Anharmonic zero-point energy of chlorophosphine

In dimensionless normal coordinates q ∈ ℝ⁶, without rotational and Coriolis terms, model chlorophosphine (SMILES PCl) by H = Σωᵢ(pᵢ² + qᵢ²)/2 + V₃ + V₄ + 2Σqᵢ⁶, with pᵢ = −i∂ᵢ. In cm⁻¹, ω₁ = 2377 (P–H stretch), ω₂ = 2368 (P–H stretch), ω₃ = 1123 (bend), ω₄ = 865 (bend), ω₅ = 836 (bend) and ω₆ = 492 (P–Cl stretch), and

V₃ = −496q₁²q₂ + 41q₁²q₃ + 268q₁q₄q₅ − 46q₁q₅q₆ − 167q₂³ + 52q₂q₃² + 137q₂q₄² − 56q₂q₄q₆ + 142q₂q₅² + 23q₃q₅² − 25q₄²q₆ − 38q₄q₅² − 28q₅²q₆ − 24q₆³,
V₄ = 16q₁⁴ + 90q₁²q₂² − 41q₁²q₃² − 47q₁²q₄² − 46q₁²q₅² − 1.4q₁²q₆² − 182q₁q₂q₄q₅ + 15q₂⁴ − 31q₂²q₃² − 44q₂²q₄² − 48q₂²q₅² − 0.72q₃⁴ + 2.1q₃²q₄² + 1.1q₃²q₅² + 5.4q₄⁴ + 30q₄²q₅² + 1.6q₄²q₆² + 6q₅⁴ + 0.82q₅²q₆² + 1.7q₆⁴.

These are the leading terms, rounded, of a fit to B3LYP/def2-TZVPP gradients, and the sextic wall is added by hand. Bound the lowest eigenvalue E. All claims are about this model, not about experiment.

Bounds, including any figure marked "at least", are rounded outwards (lower ones down, upper ones up), and the threshold for t is rounded up. Widths and percentages come from the printed numbers.

The wall is needed. Without it, the potential along q = t(0, 0, 1, 0, 0, 0) is 561.5t² − 0.72t⁴, negative beyond t = 28.0, so a wave packet moved out there has arbitrarily low energy.

The harmonic ground state has energy 4030.5, plus ¾(16 + 15 − 0.72 + 5.4 + 6 + 1.7) + ¼(90 − 41 − 47 − 46 − 1.4 − 31 − 44 − 48 + 2.1 + 1.1 + 30 + 1.6 + 0.82) = −0.66 from V₄ and 22.5 from the wall. So E ≤ 4052.34. At second order, V₃'s mean slopes lower this by 333²/4736 + 32²/2246 + 19²/1730 + 62.5²/984 = 28.05, and its three-quantum states by 17.21 (8.64 from q₁²q₂). The result, 4007.08, is no bound.

For polynomials Wᵢ(q), ‖(∂ᵢ + Wᵢ)ψ‖² ≥ 0 says that pᵢ² ≥ ∂ᵢWᵢ − Wᵢ². So E ≥ L if the potential plus Σωᵢ(∂ᵢWᵢ − Wᵢ²)/2 − L is a sum of squares. A semidefinite program finds W and Gram matrices of sizes 50 and 34, which are then made exact and checked. The slack is the distance from L to the best upper bound, 4008.71, relative to the 43.6 by which the harmonic state lies above that.

terms in Wᵢ | coefficients | L | slack | time
linear | 24 | 2048.4 | 4500% | 1.2 s
linear, and qᵢ², qᵢ³ | 34 | 3242.2 | 1760% | 1.0 s
any quadratic (without qᵢ³) | 92 | 2759.5 | 2870% | 1.2 s
cubic in qᵢ and one other mode | 132 | 3876.9 | 302% | 1.8 s
any cubic | 268 | 3994.2 | 33% | 3.7 s

Ritz's method gives E ≤ 4024.82 with up to 2 quanta (28 states), 4008.97 with up to 4 quanta (210 states), 4008.75 with up to 6 quanta (924 states) and 4008.71 with up to 10 quanta (8008 states).

The last certificate's largest terms are

W₁ ≈ 0.995q₁ − 0.14q₁q₂ + 0.054q₄q₅ − 0.019q₂q₄q₅
W₂ ≈ 0.992q₂ − 0.105 − 0.069q₂² − 0.063q₁²
W₃ ≈ 0.999q₃ + 0.028q₂q₃ − 0.027q₁²q₃ + 0.02
W₄ ≈ 0.994q₄ + 0.08q₂q₄ + 0.079q₁q₅ − 0.043q₁q₂q₅
W₅ ≈ 0.99q₅ + 0.087q₂q₅ + 0.081q₁q₄ − 0.042q₁q₂q₄
W₆ ≈ 1.013q₆ − 0.087 − 0.045q₆² − 0.014q₂q₄

To first order, −496q₁²q₂ calls for 2·(−496)/7122 = −0.14 as the coefficient of q₁q₂ in W₁; the optimum has −0.14. The dual program is a relaxation: it minimizes the energy over moments of q that obey just these inequalities. The next table gives the fall in L when one Wᵢ alone is kept linear, and uncertified moments for linear W / cubic W / the best Ritz state.

mode | loss | ⟨q⟩ | ⟨q²⟩ | ⟨q⁴⟩
1 (2377) | 200 | 0 | 1.073 / 0.521 / 0.514 | 15.30 / 0.77 / 0.79
2 (2368) | 160 | −0.018 / 0.142 / 0.138 | 1.015 / 0.540 / 0.531 | 13.67 / 0.83 / 0.86
3 (1123) | 2.5 | −0.171 / −0.031 / −0.030 | 0.872 / 0.511 / 0.505 | 9.24 / 0.78 / 0.76
4 (865) | 5.0 | 0.086 / 0.022 / 0.022 | 1.258 / 0.501 / 0.495 | 20.06 / 0.77 / 0.72
5 (836) | 4.9 | 0 | 1.293 / 0.502 / 0.496 | 21.30 / 0.78 / 0.73
6 (492) | 9.8 | 0.078 / 0.119 / 0.113 | 0.583 / 0.507 / 0.497 | 3.13 / 0.77 / 0.73

Of the first row's slack, the second row (one-mode terms) removes 61%, and the fourth (those and pairs of modes) 93%. For this model of chlorophosphine, 3994.2 ≤ E ≤ 4008.71, a width of 0.36% of E. The harmonic value 4030.5 is too high by at least 21, and the second-order one is not excluded. With the wall raised from 2, the same methods give [4023, 4051] (width 28) at 6 and [4108, 4168] (width 60) at 20.

Gaps and ratios use the printed bounds unless stated. Intermediate decimals and uncertified values are each rounded from full precision. The final lower bound is the row 'any cubic', and needs its whole certificate, not just the terms printed.